Partition function of an Ising spin glass on a random graph

Spins σ = ±1 on sites a to l have H = −ΣJσσ′ over 25 bonds.
J = 1: ad, bf, bl, df, ek, fk, hk, jl
J = −1: ae, ai, al, bd, ce, cf, dh, ei, gh, ij, ik
J = 3: ah, cd, di
J = −3: ck, dg, gi
Bound ln Z at kT = 4.

Bounds are rounded outwards (lower ones down, upper ones up), and the gaps between them come from the printed numbers.

As a trial state, keep only the tree ah, bf, bl, cd, ce, ck, di, fk, gi, hk, jl. Correlations multiply along it, with t₁ = tanh(1/4) = 0.2449 and t₃ = tanh(3/4) = 0.6351, so the other bonds' J⟨σσ⟩ are: ad via hkc, −t₁t₃³; ae via hkc, −t₁²t₃²; ai via hkcd, t₁t₃⁴; al via hkfb, −t₁⁴t₃; bd via fkc, t₁²t₃²; cf via k, t₁t₃; df via ck, −t₁t₃²; dg via i, 3t₃²; dh via ck, t₁t₃²; ei via cd, t₁t₃²; ek via c, t₁t₃; gh via idck, −t₁t₃⁴; ij via dckfbl, t₁⁴t₃³; ik via dc, t₃³. Gibbs–Bogoliubov adds (2t₁t₃ + 3t₃² + t₁t₃² + t₃³ − t₁t₃³ − t₁⁴t₃ + t₁⁴t₃³)/T to 12 ln 2 + 5 ln cosh(3/4) + 6 ln cosh(1/4), so ln Z ≥ 10.247. Retuning the tree's correlations gives 10.511, with di moving most, to 0.93.

If a random tree contains each bond with probability ρ, then H is the mean of tree models with couplings J/ρ, and convexity bounds ln Z from above. With the three trees
ae, al, bl, cd, cf, ck, dg, dh, ei, gi, jl
ah, ai, al, bf, ce, ck, di, fk, gh, hk, ij
ad, ah, bd, bl, cd, df, dg, ek, gi, ik, jl
equally likely, ln Z ≤ 12 ln 2 + (16/3) ln cosh(3/4) + (10/3) ln cosh(9/8) + 2 ln cosh(3/8) + (1/3) ln cosh(9/4) ≤ 12.129. Weighting all spanning trees by Π|J| makes ρ = |J| times the effective resistance: it runs from about 0.25 on ad to about 0.67 on ah. The unrounded values give 12.175.

Any n sites can hold Σρ ≤ n − 1, and within that limit the best ρ evens out |J|/ρ. Taking the densest part each time, and then contracting it, gives dg, di, gi, with Σ|J| = 9 for two tree bonds; then ad, ae, ah, ai, cd, ce, ck, dh, ei, ek, gh, hk, ik, with Σ|J| = 19 for five tree bonds; then cf, df, fk, with Σ|J| = 3 for one tree bond; then the rest, with Σ|J| = 6 for three tree bonds. So ln Z ≤ 12 ln 2 + 2 ln cosh(9/8) + 5 ln cosh(19/20) + ln cosh(3/4) + 3 ln cosh(1/2) ≤ 11.982, whatever the signs.

Splitting Z by the relative signs of some spins merges them into one, which feels the sum of their fields. Each line bounds one branch's ln Z with its own best ρ, after any constant ΣJσσ′/T among the merged spins.
d = g: field a − b + 3c + f − 2h; −3/4 + 11 ln 2 + 4 ln cosh(13/16) + 3 ln cosh(3/4) + 3 ln cosh(1/2) ≤ 9.207
d = −g: field a − b + 3c + f + 6i; 3/4 + 11 ln 2 + ln cosh(3/2) + 2 ln cosh(7/8) + 3 ln cosh(5/6) + ln cosh(3/4) + 3 ln cosh(1/2) ≤ 11.473
d = g = k: field a − b + e + 2f − h − i; −3/4 + 10 ln 2 + ln cosh(3/4) + 3 ln cosh(7/12) + 5 ln cosh(1/2) ≤ 7.5242
d = g = −k: field a − b + 6c − e − 3h + i; −3/4 + 10 ln 2 + ln cosh(3/2) + 2 ln cosh(7/8) + 2 ln cosh(3/4) + 4 ln cosh(7/16) ≤ 8.6088
d = −g = k: field a − b + e + 2f + h + 5i; 3/4 + 10 ln 2 + ln cosh(5/4) + 3 ln cosh(3/4) + 5 ln cosh(1/2) ≤ 9.6926
d = −g = −k: field a − b + 6c − e − h + 7i; 3/4 + 10 ln 2 + ln cosh(7/4) + ln cosh(3/2) + 3 ln cosh(5/6) + 4 ln cosh(7/16) ≤ 10.9343
The table sums Z over these branches and those of further splits, giving each its own retuned tree for the lower bound. The spins are picked greedily for the upper bound, in an untimed search. Gaps are relative to ln Z − 12 ln 2, which by enumeration is 2.392.
spins merged | ln Z ≥ | ln Z ≤ | gap | time
dg | 10.554 | 11.572 | 43% | 0.1 s
dgk | 10.601 | 11.285 | 29% | 0.2 s
dgka | 10.629 | 10.904 | 11% | 0.3 s
dgkab | 10.683 | 10.814 | 5.5% | 0.5 s
dgkabc | 10.693 | 10.773 | 3.3% | 0.7 s
dgkabce | 10.697 | 10.738 | 1.7% | 0.8 s
dgkabcej | 10.710 | 10.711 | 0.042% | 0.3 s

Of ten rings of 3 bonds, adh, adi, aei, bdf, cdf and dgh are frustrated; of 23 rings of 4 bonds, 10 are frustrated. Enumeration gives the levels −29 (×2), −27 (×2), −25 (×10), −23 (×22), … and ln Z = 10.710. Bethe's choice ρ = 1 gives 10.455, which the bounds already show to be too low. At other temperatures, without branching, ln Z is bounded as follows.
T | tree ≥ | exact | reweighted ≤
16 | 8.42 | 8.46 | 8.58
8 | 8.80 | 8.92 | 9.33
2 | 16.14 | 16.33 | 19.76
1 | 29.84 | 29.92 | 37.76